Frustrating spins 1/2 on a truncated tetrahedron

All 12 sites have spin s = 1/2. H = Σ J Sᵢ·Sⱼ over 18 bonds:
J = 1 on 1–11, 2–4, 3–4, 3–9, 4–5, 5–6, 6–7, 6–12, 8–9, 9–10, 10–11, 11–12
J = x on 1–2, 1–12, 2–3, 5–7, 7–8, 8–10
As x rises from 0, bound the first point x* at which the ground state's total spin changes.

Bounds are rounded outwards (lower ones down, upper ones up), and the intercepts and slopes of the states' lines are rounded up. Percentages come from the printed bounds.

Write H = A + xB. For x ≤ 0, Lieb–Mattis applies to the sublattices {1,2,3,5,7,8,10,12} and {4,6,9,11}, of spins 8×1/2 = 4 and 4×1/2 = 2, so S = 2. Let E be the lowest energy with S = 2, and F that of the other 6 sectors. Certified diagonalization (<0.1 s) gives, at x = 0:
S | multiplets | energy ≥ | slope ⟨B⟩ ≤
0 | 132 | −4.391 | 0.342
1 | 297 | −4.521 | 0.346
2 | 275 | −4.801 | 1.225
3 | 154 | −3.372 | 1.304
4 | 54 | −1.557 | 1.349
5 | 11 | 0.633 | 1.434
The one sector left out has energy ≥ 2.999.

Split B into solvable pieces, with S(…) summing spins:
  0.5 S₁·S(2,12) ≥ −0.5×(1/2)×(1 + 1) = −0.5; likewise S₂·S(1,3), S₇·S(5,8) and S₈·S(7,10)
  0.5 S₁·S₁₂ ≥ −0.5×(1/2)×(1/2 + 1) = −0.375; likewise S₂·S₃, S₅·S₇ and S₈·S₁₀
Pairs in several pieces get their full J: 2×0.5 = 1 on 1–2, 1–12 (and pairs equivalent by symmetry). So B ≥ −4×0.5 − 4×0.375 = −3.5. By Weyl, F ≥ −4.521 − 3.5x while E's state at x = 0 gives E ≤ −4.8 + 1.225x, so x* ≥ 0.279/4.725 ≥ 0.0590.

E and F are concave, so they lie above their chords and below their states' lines ⟨A⟩ + x⟨B⟩. The spin holds while one of E's lines is under F's chords, and has changed once one of F's lines is under E's chords. A coarse scan first finds the spin changed at x = 0.5, so start there.
x = 0.5: E ≥ −4.243 with line −4.718 + 0.953x, and F ≥ −4.823 (S = 0) with line −4.029 − 1.586x.
  −4.8 + 1.225x minus F's chord is −0.279 at 0 and 0.6355 at 0.5, so x* ≥ 0.5×0.279/0.9145 ≥ 0.15.
  −4.029 − 1.586x minus E's chord is 0.772 at 0 and −0.579 at 0.5, so x* ≤ 0.5×0.772/1.351 ≤ 0.29.
x = 0.2: E ≥ −4.563 with line −4.792 + 1.154x, and F ≥ −4.485 (S = 1) with line −4.487 + 0.015x.
  [0, 0.2] is safe: at worst, at 0.2, −4.561 < −4.485.
  −4.792 + 1.154x minus F's chord is −0.0762 at 0.2 and 0.608 at 0.5, so x* ≥ 0.2 + 0.3×0.0762/0.6842 ≥ 0.233.
  −4.487 + 0.015x minus E's chord is 0.079 at 0.2 and −0.2365 at 0.5, so x* ≤ 0.2 + 0.3×0.079/0.3155 ≤ 0.276.
x = 0.3: E ≥ −4.45 with line −4.78 + 1.103x, and F ≥ −4.528 (S = 0) with line −4.131 − 1.32x.
  −4.78 + 1.103x minus F's chord is −0.0744 at 0.2 and 0.0789 at 0.3, so x* ≥ 0.2 + 0.1×0.0744/0.1533 ≥ 0.248.
  −4.131 − 1.32x minus E's chord is 0.168 at 0.2 and −0.077 at 0.3, so x* ≤ 0.2 + 0.1×0.168/0.245 ≤ 0.269.
x = 0.26: E ≥ −4.494 with line −4.7862 + 1.1245x, and F ≥ −4.4867 (S = 1) with line −4.4659 − 0.0798x.
  [0.2, 0.26] is safe: at worst, at 0.26, −4.493 < −4.487.
  −4.7862 + 1.1245x minus F's chord is −0.00713 at 0.26 and 0.07915 at 0.3, so x* ≥ 0.26 + 0.04×0.00713/0.08628 ≥ 0.2633.
  −4.4659 − 0.0798x minus E's chord is 0.007352 at 0.26 and −0.03984 at 0.3, so x* ≤ 0.26 + 0.04×0.007352/0.047192 ≤ 0.2663.
x = 0.268: E ≥ −4.485 with line −4.7851 + 1.1204x, and F ≥ −4.4874 (S = 1) with line −4.4626 − 0.0921x.
  −4.7862 + 1.1245x minus F's chord is −0.00713 at 0.26 and 0.002566 at 0.268, so x* ≥ 0.26 + 0.008×0.00713/0.009696 ≥ 0.2658.
  −4.4659 − 0.0798x minus E's chord is 0.007352 at 0.26 and −0.0022864 at 0.268, so x* ≤ 0.26 + 0.008×0.007352/0.0096384 ≤ 0.2662.

So 0.2658 ≤ x* ≤ 0.2662. The width is 0.15% of the lower end, and Weyl's bound reached 22% of that end. To first order in x, S = 1 would cross at (−4.521 + 4.801)/(1.225 − 0.346) ≈ 0.319. Classical spins start to cant near 0.184. Further diagonalization finds a ground state with S = 1 at x = 0.267; S = 0 at x = 0.5, 1, 1.5, 2, 3, 5 and 10.